Weighted clusters for the spin-1/2 ring-exchange model on a modulated ruby lattice, J = (1, 0.2, 0.8), K = −0.2

Spins 1/2 sit on an infinite ruby lattice with a periodic pattern of couplings. Its 2D cell has six sites (A1 to A3, B1 to B3), and B2(0,−1) is B2 shifted by (0,−1) cells. Each cell's twelve bonds form three symmetry classes:
class 1, J₁ = 1: A1–A2, A1–A3, A2–A3 (making triangles)
class 2, J₂ = 0.2: B1–B2, B1–B3, B2–B3 (making triangles)
class 3, J₃ = 0.8: A1–B1, A1–B2(0,−1), A2–B2(−1,0), A2–B3, A3–B1(−1,0), A3–B3(0,−1) (making hexagons)
H = Σ J Sᵢ·Sⱼ + K Σ R counts each bond once, with K = −0.2 and ħ = 1. Each cell has a term R on the rings A1–A2–B3–B1, A1–A3–B3(0,−1)–B2(0,−1) and A2–A3–B1(−1,0)–B2(−1,0). It is the cyclic permutation of the four spins plus its inverse. Bound the ground-state energy per site, e.

Bounds are rounded outwards (lower ones down, upper ones up). Unless stated otherwise, gaps and percentages come from the printed numbers.

Let c₁, c₂, c₃ be the means of ⟨S·S⟩ over each class and r that of ⟨R⟩ over the rings. Then e = 0.5 c₁ + 0.1 c₂ + 0.8 c₃ − 0.1 r. One bond has S·S = −3/4, 1/4 at total spin 0, 1, with levels −0.75, 0.25 in class 1; −0.15, 0.05 in class 2; −0.6, 0.2 in class 3. R lies between −2 and 2. Term by term, e ≥ −(1/2) × 0.75 − (1/2) × 0.15 − 0.6 − (1/2) × 0.4 = −1.2500.

Any state bounds e from above. These repeat a unit along the given cell vectors, perhaps with commuting or disjoint gates on top, so that interval arithmetic can evaluate them on the infinite lattice.
optimized unit | repeated by | e ≤
18 unentangled spins | (1,1) (1,−2) | −0.275 + 10⁻⁶
one 16-site and one 8-site cluster | (2,−2) (1,1) | −0.4058
one 16-site and one 2-site cluster joined by three 4-site and one 2-site gate | (1,1) (1,−2) | −0.4432

For Anderson's cluster bound, spread one cell's total couplings, 3 for c₁, 0.6 for c₂, 4.8 for c₃ and −0.6 for r, over the matching terms in a cluster, to make an operator W. Averaged over its symmetry copies, ⟨W⟩ = 6e in the ground state, so e ≥ λ/6 for its lowest eigenvalue λ. The weights can be tuned, and other terms added with weights that cancel over equivalent places, since neither changes that average. These are five of 46 clusters tried with tuned weights, each the best trade-off of bound and simplicity in its size range, except IV, picked as a weaker contrast:
I, a class-3 bond with four of its six neighbours: A1, B1, B3, A2, A3, B2(0,−1)
II, a class-3 bond with five of its six neighbours and one further site: A1, B1, B3, A2, B2, A3, B2(0,−1), B3(0,−1)
III, A1 with its four neighbours and six further sites: A1, A2, A3, B1, B2(0,−1), B3, B3(0,−1), B2, B1(0,−1), B1(−1,0), B2(−1,0)
IV, a class-2 triangle with its six neighbours and three further sites: B1, B2, B3, A1, A2, A1(0,1), A2(1,0), A3(1,0), A3(0,1), A3, A1(1,0), A2(0,1)
V, A1 with its four neighbours and eight further sites: A1, A2, A3, B1, B2(0,−1), B3, B3(0,−1), B2, B1(0,−1), B1(−1,0), B2(−1,0), A3(1,0), A2(1,−1)

The table has certified lower bounds on e, with the number of free weights in brackets. The gap is from a row's best bound to the best trial state's energy, relative to 0.4182, that state's depth below the infinite-temperature energy −0.025.
cluster | sites | bonds by class | equal weights | tuned weights | added pair terms | added four-site terms | gap | seconds
I | 6 | 3+1+3 | −0.6594 | −0.5833 (4) | −0.5819 (8) | −0.5529 (20) | 26% | 0.1
II | 8 | 3+4+4 | −0.6442 | −0.5527 (9) | −0.5414 (17) | −0.5365 (85) | 22% | 0.6
III | 11 | 3+7+6 | −0.5318 | −0.5284 (7) | −0.5282 (18) | not run | 20% | 0.4
IV | 12 | 9+3+6 | −0.5581 | −0.5505 (1) | none free | none free | 26% | 0.4
V | 13 | 3+7+8 | −0.5330 | −0.5109 (8) | −0.5071 (23) | not run | 15% | 2
On V, tuned weights close 25% of the gap from −0.5330 and added pair terms 4.2%. The 11 sites of III beat the 12 of IV by 0.0223.

Number the sites of V from 1 to 13. Each row's terms share its weight evenly.
for | terms | equal weight | mean in a ground state of that W | tuned weight
c₁ | 1–2, 1–3 | 2 | −0.165 | 2.181
c₁ | 2–3 | 1 | −0.246 | 0.819
c₂ | 4–6, 5–7 | 6/35 | −0.119 | 0.064
c₂ | 4–8, 5–9 | 6/35 | 0.053 | 0.462
c₂ | 6–8, 7–9 | 6/35 | −0.543 | 0.165
c₂ | 10–11 | 3/35 | −0.288 | −0.091
c₃ | 1–4, 1–5 | 1.2 | −0.321 | 2.576
c₃ | 2–6, 3–7 | 1.2 | −0.312 | 0.584
c₃ | 2–11, 3–10 | 1.2 | −0.470 | 0.74
c₃ | 4–12, 5–13 | 1.2 | −0.571 | 0.9
r | 1–2–6–4, 1–3–7–5 | −0.4 | 0.653 | −0.459
r | 2–3–10–11 | −0.2 | 1.115 | −0.141
Equal weights let c₃ be −0.571 on 4–12 but −0.312 on the equivalent 2–6. Tuning gives these two terms the weights 0.45 and 0.29, and both means become −0.409 in a mixture of the tuned W's lowest states. For total Sᶻ = 1/2, 3/2, 5/2, 7/2, 9/2, W's lowest levels are −3.0651, −3.0651, −3.0651, −2.5266, −2.0107, and no other sector goes below the least of them. With these rounded weights, interval Cholesky factorization proves W ≥ −3.0652, so e ≥ −0.5109.

That optimum still tells apart operators that the lattice makes equivalent. Added terms equalize the sets (a), (b) and (c) in turn, each the best of up to four tried, using five of the 15 further free weights.
set | added terms | mean just before its turn | weight
(a) | S·S on 1–12, 1–13 | 0.169 | −0.227
(a) | S·S on 12–13 | 0.214 | 0.227
(b) | S·S on 4–5 | 0.187 | −0.373
(b) | S·S on 6–11, 7–10 | 0.215 | 0.373
(c) | S·S on 1–6, 1–7 | 0.119 | −0.097
(c) | S·S on 2–4, 3–5 | 0.122 | 0.124
(c) | S·S on 2–10, 3–11 | 0.114 | −0.099
(c) | S·S on 8–12, 9–13 | 0.185 | 0.072
The twelve earlier weights are now 2.178, 0.822, 0.048, 0.516, 0.154, −0.118, 2.484, 0.611, 0.826, 0.879, −0.477, −0.123. With this rounding, W ≥ −3.0487, so e ≥ −0.5082, a gain of 0.0027. With unrounded weights, the three steps bring 39%, 39% and 22% of the gain. The table's −0.5071 comes from a separate certificate, with all 23 free weights tuned to seven decimals.

The best lower bound is the table's entry for V with added pair terms, whose certificate isn't printed. So −0.5071 ≤ e ≤ −0.4432, which is 0.1682 to 0.2321 below the unentangled state's −0.275. Diagonalizing 18 sites with periods (1,1) (1,−2) gives an uncertified −0.4926.
uncertified mean | optimum of cluster V | best trial state | difference × coefficient in e
c₁ | −0.1812 | −0.1575 | 0.0119
c₂ | −0.1512 | −0.1050 | 0.0046
c₃ | −0.4043 | −0.3902 | 0.0113
r | 0.7792 | 0.4181 | 0.0361
The last column adds up to 0.0639, which is cluster V's gap.

Retuning cluster V, without added terms, at other values of K gives these bounds, beside its uncertified means:
K | e ≥ | c₁ | c₂ | c₃ | r
−0.8 | −0.8035 | −0.17 | −0.19 | −0.31 | 1.12
−0.6 | −0.6950 | −0.18 | −0.18 | −0.35 | 1.04
−0.4 | −0.5961 | −0.18 | −0.17 | −0.38 | 0.92
0 | −0.4478 | −0.18 | −0.13 | −0.43 | 0.43
0.2 | −0.4651 | −0.19 | −0.20 | −0.30 | −1.12
0.6 | −0.7211 | −0.19 | −0.20 | −0.26 | −1.31
Used as a trial state at another K, the original ground state has energy e + (0.5 r)(K + 0.2), which can't be below that row's bound. Since e ≤ −0.4432, K = 0 gives r ≥ (−0.4478 + 0.4432)/0.1 ≥ −0.046 and K = −0.8 gives r ≤ (−0.8035 + 0.4432)/(−0.3) ≤ 1.201.